Casimir bounds for spins 1/2 and 1 on a polyhedron of 4 triangles, 2 quadrilaterals, 2 pentagons and 2 heptagons

Sites 1, 3, 6, 8, 10, 13 have spin s = 1; sites 2, 4, 5, 7, 9, 11, 12, 14 have spin s = 1/2. H = Σ J Sᵢ·Sⱼ over 22 bonds:
J = 1 on the path 1–2–…–14, 1–4, 1–14, 2–9, 3–5, 4–14, 6–13, 7–11, 8–11, 10–12
Bound E₀, the lowest of its 186,624 energies, by splitting H into solvable pieces.

Bounds are rounded outwards (lower ones down, upper ones up). Gaps, the slack and its shares come from the printed numbers.

If H is a sum of pieces, E₀ is at least the sum of their lowest eigenvalues. S(A) sums the spins on the sites A, so S(A)² = Σ s(s+1) + 2Σ Sᵢ·Sⱼ. Two such spins of sizes a and b, coupled to c (written a ⊗ b → c), have S(A)·S(B) = [c(c+1) − a(a+1) − b(b+1)]/2. Images are under the 4 symmetries generated by (1 10)(2 9)(3 8)(4 11)(5 7)(12 14) and (1 8)(2 9)(3 10)(4 11)(5 12)(6 13)(7 14).

Minimizing each bond, E₀ ≥ −16×(1/2)×(1 + 1) − 5×(1/2)×(1/2 + 1) − 1×(1 + 1) = −21.75. That would need S₄·S(1,3,5,14) = −2×1 − 2×0.75 = −3.5, below its minimum −2.

A star is a site with some of its neighbours. A linear program shares the couplings among stars:
  0.5 S₄·S(1,3,5,14) ≥ −0.5×(1/2)×(3 + 1) = −1; likewise S₁₁·S(7,8,10,12)
  0.5 S₁·S(2,4,14) ≥ −0.5×1×(3/2 + 1) = −1.25; likewise S₃·S(2,4,5), S₈·S(7,9,11) and S₁₀·S(9,11,12)
  0.5 S₂·S(1,3,9) ≥ −0.5×(1/2)×(5/2 + 1) = −0.875; likewise S₉·S(2,8,10)
  0.5 S₅·S(3,4,6) ≥ −0.5×(1/2)×(5/2 + 1) = −0.875; likewise S₇·S(6,8,11), S₁₂·S(10,11,13) and S₁₄·S(1,4,13)
  0.5 S₆·S(5,7,13) ≥ −0.5×1×(2 + 1) = −1.5; likewise S₁₃·S(6,12,14)
Pairs in several pieces get their full J: 2×0.5 = 1 on 1–2, 1–4, 1–14, 2–9, 4–5, 5–6, 6–13 (and pairs equivalent by symmetry). So E₀ ≥ −2×1 − 4×1.25 − 2×0.875 − 4×0.875 − 2×1.5 = −15.25. No weights do better: ⟨Sᵢ·Sⱼ⟩ = −0.75 on 1–2, 1–4, 2–3, 3–4, 8–9, 8–11, 9–10, 10–11; −1 on 1–14, 3–5, 7–8, 10–12; −0.25 on 2–9, 4–5, 4–14, 7–11, 11–12; −0.5 on 5–6, 6–7, 12–13, 13–14; −2 on 6–13 obeys all such inequalities at this energy. But it makes S(1,4,14)² = 3.5 + 2×(−0.75 − 1 − 0.25) = −0.5, below its minimum 0.

Adding triangles:
  0.5 S₂·S(1,3,9) ≥ −0.5×(1/2)×(5/2 + 1) = −0.875; likewise S₉·S(2,8,10)
  0.5 S₅·S(3,4,6) ≥ −0.5×(1/2)×(5/2 + 1) = −0.875; likewise S₇·S(6,8,11), S₁₂·S(10,11,13) and S₁₄·S(1,4,13)
  0.5 S₆·S(5,7,13) ≥ −0.5×1×(2 + 1) = −1.5; likewise S₁₃·S(6,12,14)
  0.25 S(1,4,14)² ≥ 0; likewise S(3,4,5)², S(7,8,11)² and S(10,11,12)²
  0.5 S₂·S(1,3) ≥ −0.5×(1/2)×(2 + 1) = −0.75; likewise S₉·S(8,10)
  0.5 S₄·S(1,3) ≥ −0.5×(1/2)×(2 + 1) = −0.75; likewise S₁₁·S(8,10)
Pairs in several pieces get their full J: 2×0.5 = 1 on 1–2, 1–4, 1–14, 2–9, 4–5, 5–6, 6–13 (and pairs equivalent by symmetry). Subtract the squares' s(s+1) terms, 2×0.75 + 1×2 = 3.5. So E₀ ≥ −2×0.875 − 4×0.875 − 2×1.5 − 2×0.75 − 2×0.75 − 3.5 = −14.75. Bicliques such as S(1,3)·S(2,4) gain nothing.

S(A)², S(B)² and S(A)·S(B) commute, so mixed pieces are solvable too, bonded or not:
  −(3/32) S(1,14)·S(3,5,6,13) + (1/64) S(1,14)² + (3/64) S(3,5,6,13)² is least at 3/2 ⊗ 3/2 → 3: −(3/32)×(9/4) + (1/64)×(15/4) + (3/64)×(15/4) = 3/128 [4 images]
  S₄·S(1,3,5,14) + (3/32) S(1,3,5,14)² is least at 1/2 ⊗ 2 → 3/2: (−3/2) + (3/32)×6 = −15/16 [2 images]
  (1/2) S₂·S(1,3,9) ≥ −(1/2)×(1/2)×(5/2 + 1) = −7/8; likewise S₉·S(2,8,10)
  (5/16) S₆·S(5,7,13) ≥ −(5/16)×1×(2 + 1) = −15/16; likewise S₁₃·S(6,12,14)
  (1/2) S₂·S(1,3) ≥ −(1/2)×(1/2)×(2 + 1) = −3/4; likewise S₉·S(8,10)
  (11/16) S₅·S(3,6) ≥ −(11/16)×(1/2)×(2 + 1) = −33/32; likewise S₇·S(6,8), S₁₂·S(10,13) and S₁₄·S(1,13)
Pairs in several pieces get their full J: 2×1/2 = 1 on 1–2, 2–9; 3/16 − 2×3/32 = 0 on 1–3, 1–5, 5–14; 3/32 − 3/32 = 0 on 1–6, 1–13, 5–13; 11/16 + 3/16 + 3/32 + 1/32 = 1 on 1–14; 11/16 + 5/16 + 3/32 − 3/32 = 1 on 5–6; 2×5/16 + 4×3/32 = 1 on 6–13 (and pairs equivalent by symmetry). Subtract the squares' s(s+1) terms, 1×2 + (5/8)×(3/4) = 79/32. So E₀ ≥ 4×3/128 − 2×15/16 − 2×7/8 − 2×15/16 − 2×3/4 − 4×33/32 − 79/32 = −27/2.

Any state's mean energy bounds E₀ from above. A collinear state with 2, 4, 5, 7, 8, 10, 13 down frustrates 1–14, 4–5, 7–8, 11–12 and gives −1 − 14×0.5 − 3×0.25 + 2×0.25 + 2×0.5 = −7.25. In a coupled state Sᵢ acts as gᵢS(A) (projection theorem), with g = 1 at first. Joining A to B adds the energy K times the product S(A)·S(B), where K = Σ J gᵢgⱼ over the bonds between them:
  Align S(2,4) to 1: g = 1/2.
  Align S(7,13) to 3/2: g = 1/3 for s = 1/2 and 2/3 for s = 1.
  Align S(9,11) to 1: g = 1/2.
  S₁₀ with S₁₂, 1 ⊗ 1/2 → 1/2: product (0.75 − 2 − 0.75)/2 = −1, K = 1, energy −1; g scales by (2 − 1)/0.75 = 4/3 and −1/3.
  S(9,11) with S(10,12), 1 ⊗ 1/2 → 1/2: product (0.75 − 2 − 0.75)/2 = −1, K = 2×1×(1/2)×(4/3) + 1×(−1/3)×(1/2) = 7/6, energy −7/6; g scales by (2 − 1)/0.75 = 4/3 and −1/3.
  S₈ with S(9,10,11,12), 1 ⊗ 1/2 → 1/2: product (0.75 − 2 − 0.75)/2 = −1, K = 2×1×(2/3) = 4/3, energy −4/3; g scales by (2 − 1)/0.75 = 4/3 and −1/3.
  S₃ with S₅, 1 ⊗ 1/2 → 1/2: product (0.75 − 2 − 0.75)/2 = −1, K = 1, energy −1; g scales by (2 − 1)/0.75 = 4/3 and −1/3.
  S₆ with S(7,13), 1 ⊗ 3/2 → 1/2: product (0.75 − 2 − 3.75)/2 = −2.5, K = 1×(1/3) + 1×(2/3) = 1, energy −2.5; g scales by (2 − 2.5)/0.75 = −2/3 and 5/3.
  S(2,4) with S(3,5), 1 ⊗ 1/2 → 1/2: product (0.75 − 2 − 0.75)/2 = −1, K = 2×1×(1/2)×(4/3) + 1×(−1/3)×(1/2) = 7/6, energy −7/6; g scales by (2 − 1)/0.75 = 4/3 and −1/3.
  S₁ with S(2,3,4,5), 1 ⊗ 1/2 → 1/2: product (0.75 − 2 − 0.75)/2 = −1, K = 2×1×(2/3) = 4/3, energy −4/3; g scales by (2 − 1)/0.75 = 4/3 and −1/3.
  S(8…12) with S₁₄, 1/2 ⊗ 1/2 → 1: product (2 − 0.75 − 0.75)/2 = 0.25, K = 0, energy 0; g scales by 1/2 and 1/2.
  S(1…5) with S(8…12,14), 1/2 ⊗ 1 → 1/2: product (0.75 − 0.75 − 2)/2 = −1, K = 1×(1/2)×(4/3) + 1×(−2/9)×(−1/9) + 1×(−2/9)×(1/2) = 47/81, energy −47/81; g scales by (0.75 − 1)/0.75 = −1/3 and 4/3.
  S(1…5,8…12,14) with S(6,7,13), 1/2 ⊗ 1/2 → 0: product (0 − 0.75 − 0.75)/2 = −0.75, K = 1×(−2/3)×(1/81) + 1×(5/9)×(8/9) + 1×(−4/27)×(5/9) + 1×(−2/81)×(10/9) + 1×(2/3)×(10/9) = 814/729, energy −407/486.
So E₀ ≤ −2×1 − 2×7/6 − 2×4/3 − 2.5 − 47/81 − 407/486 = −2653/243, with S = 0.

method | certified E₀ | relative gap to −11.824
22 bonds | ≥ −21.750 | 84%
+ 70 stars | ≥ −15.250 | 29%
+ 4 triangles | ≥ −14.750 | 25%
+ 2 bicliques | ≥ −14.750 | 25%
16 pieces as above | ≥ −13.500 | 14%
best mixed pieces found on pairs, ≤ 6 connected sites, stars or bicliques (0.2 s) | ≥ −13.298 | 12%
SDP, ⟨O†O⟩ ≥ 0 for O linear in the spins (29 moments, <0.1 s) | ≥ −18.749 | 59%
SDP, O quadratic (950 moments, 1 s) | ≥ −12.160 | 2.8%
collinear | ≤ −7.250 | 39%
coupled | ≤ −10.917 | 7.7%
matrix-product state (80 multiplets kept, S = 0, 0.6 s) | ≤ −11.824 | 0

Uncertified ⟨Sᵢ·Sⱼ⟩, averaged over images, in the matrix-product state (coupled state in brackets): −0.671 (−0.667) on 1–2, −0.688 (−0.667) on 1–4, −0.723 (−0.759) on 1–14, −0.190 (−0.025) on 2–9, 0.111 (0.127) on 4–5, −0.554 (−0.341) on 5–6, −1.534 (−1.667) on 6–13. The last split's slack, −11.824 + 13.5 = 1.676, divides among its pieces by how far their means in that state (from unrounded correlations) exceed their minima:
piece | mean | minimum | share with images
0.6875 S₅·S(3,6) | −0.878 | −33/32 | 37%
−(3/32) S(1,14)·S(3,5,6,13) + (1/64) S(1,14)² + (3/64) S(3,5,6,13)² | 0.088 | 3/128 | 15%
0.3125 S₆·S(5,7,13) | −0.826 | −0.9375 | 13%
0.5 S₂·S(1,3,9) | −0.766 | −0.875 | 13%
S₄·S(1,3,5,14) + (3/32) S(1,3,5,14)² | −0.834 | −0.9375 | 12%
0.5 S₂·S(1,3) | −0.671 | −0.75 | 9%
Rounding makes the shares total 99%.